Density-matrix conditions for the cyclononatetraenyl radical in the Hubbard model

The molecule is C₉H₉, with the SMILES [CH]1C=CC=CC=CC=C1. Its nine carbons, numbered in that order, have one π orbital each, and the nine bonds are 1–2–…–9 and 1–9. The Hamiltonian is H = −t Σ hᵢⱼ + U Σ nᵢ↑nᵢ↓, where hᵢⱼ = Σσ (c†ᵢσ cⱼσ + h.c.) hops along a bond. Here t = 1 and U = 2, so energies are in units of t.

We bound E₀, the lowest energy of this finite lattice model with nine π electrons and any spin, by minimizing ⟨H⟩ under conditions that every two-electron density matrix obeys. The dual solutions are verified in interval arithmetic.

Bounds are rounded outwards (lower ones down, upper ones up, after a tiny safety margin that can shift even round values). Gaps, gains and their percentages come from the printed numbers.

The Hückel levels are −2, −1.532 (twice), −0.347 (twice), 1 (twice) and 1.879 (twice), so nine free electrons leave an open shell, with three in the two orbitals at −0.347. The best determinant found gives E₀ ≤ −6.800 and a Lanczos vector of spin 1/2 over 15,876 determinants gives E₀ ≤ −7.391, a correlation energy of 0.591.

Averaged over spin rotations and the 18 permutations of the atoms that preserve H, the one- and two-electron density matrices have 130 distinct entries, which fix ⟨H⟩ and are tied by ⟨Σnᵢ⟩ = 9 and ⟨c†c(Σnᵢ − 9)⟩ = 0. Condition D asks for ⟨A†A⟩ ≥ 0 for every combination A of products cc, which gives blocks of 45 singlet and 36 triplet pairs. Alone, it lets all 36 electron pairs take the ground state of two electrons with the one-body terms divided by 8. That energy is at least −0.4729 for a singlet and −0.4416 for a triplet, so E₀ ≥ 36×(−0.4729) = −17.0244. This puts 7.52 electrons in one orbital.

Q does the same for c†c†, and G for c†c less a constant, with 81 charge and 81 spin operators. T1 and T2 ask for ⟨A†A + AA†⟩ ≥ 0 with A made of ccc or of c†cc, in which three-electron terms cancel; T2 has 729 spin-½ and 324 spin-3/2 operators. Symmetry splits the blocks further.

conditions | largest block | seconds | E₀ ≥ | gap/correlation energy
DQ | 25 | 0.2 | −8.718 | 225%
DG | 41 | 0.5 | −7.720 | 56%
DQG | 41 | 0.6 | −7.674 | 48%
DQG + T1 | 120 | 2.7 | −7.540 | 25%
DQG + T2 terms within a bond | 41 | 0.7 | −7.674 | 48%
DQG + T2 terms on any two atoms | 113 | 1.4 | −7.653 | 44%
DQG + T1 + T2 | 365 | 45 | −7.492 | 17%
DQG at Sᶻ = ½, without the spin average | 81 | 4.7 | −7.590 | 34%

The optima found violate the missing conditions by these lowest eigenvalues, for A with a unit vector of coefficients over distinct products of spin orbitals.

optimum | Q (singlet, triplet) | G (charge, spin) | T1 (spin ½, 3/2) | T2 (spin ½, 3/2)
D | −3.1, −3.1 | −7.2, −26 | −3.4, −3.4 | −26, −26
DQ | imposed | −0.30, −0.26 | −0.070, −0.039 | −0.35, −0.32
DG | −0.18, −0.0056 | imposed | −0.18, −0.014 | −0.19, −0.025
DQG | imposed | imposed | −0.019, −0.024 | −0.024, −0.023
DQG + T1 | imposed | imposed | imposed | −0.0089, −0.0084

A most violated T2 operator at the DQG optimum has 2%, 19% and 79% of its weight on one, two and three atoms. Of the 0.182 that T1 and T2 gain together, T1 alone brings 74% and T2 within bonds 0%. Taking one block out of DQG lowers its unrounded bound by 0.183 for G's spin block, 0.048 for G's charge block, 0.046 for Q's singlets, 0.035 for D's singlets and 0.002 for D's triplets, and by under 0.001 for Q's triplets. Some of the uncertified optimal moments compare with the symmetry-averaged trial state's as follows.

moment | DQ | DQG | all five | trial state
⟨n₁↑n₁↓⟩ | 0.087 | 0.148 | 0.161 | 0.171
⟨h₁₂⟩ | 1.143 | 1.149 | 1.154 | 1.163
⟨S₁·S₂⟩ | −0.476 | −0.254 | −0.234 | −0.220
natural occupation 4 | 1.461 | 1.422 | 1.424 | 1.436
natural occupation 5 | 1.461 | 1.422 | 1.424 | 1.436
natural occupation 6 | 0.079 | 0.112 | 0.107 | 0.097

As U varies, the first three rungs give these lower bounds.

U | best determinant | trial spin | E₀ ≤ | DQ | DG | DQG | last gap/correlation energy
−4 | −21.049 | 1/2 | −22.337 | −144.001 | −23.658 | −23.609 | 99%
1 | −8.959 | 1/2 | −9.108 | −9.650 | −9.237 | −9.199 | 61%
2 | −6.800 | 1/2 | −7.391 | −8.718 | −7.720 | −7.674 | 48%
4 | −3.843 | 1/2 | −5.016 | −7.475 | −5.656 | −5.598 | 50%
8 | −1.980 | 1/2 | −2.859 | −5.991 | −3.560 | −3.502 | 73%
16 | −0.997 | 1/2 | −1.489 | −4.439 | −1.988 | −1.951 | 94%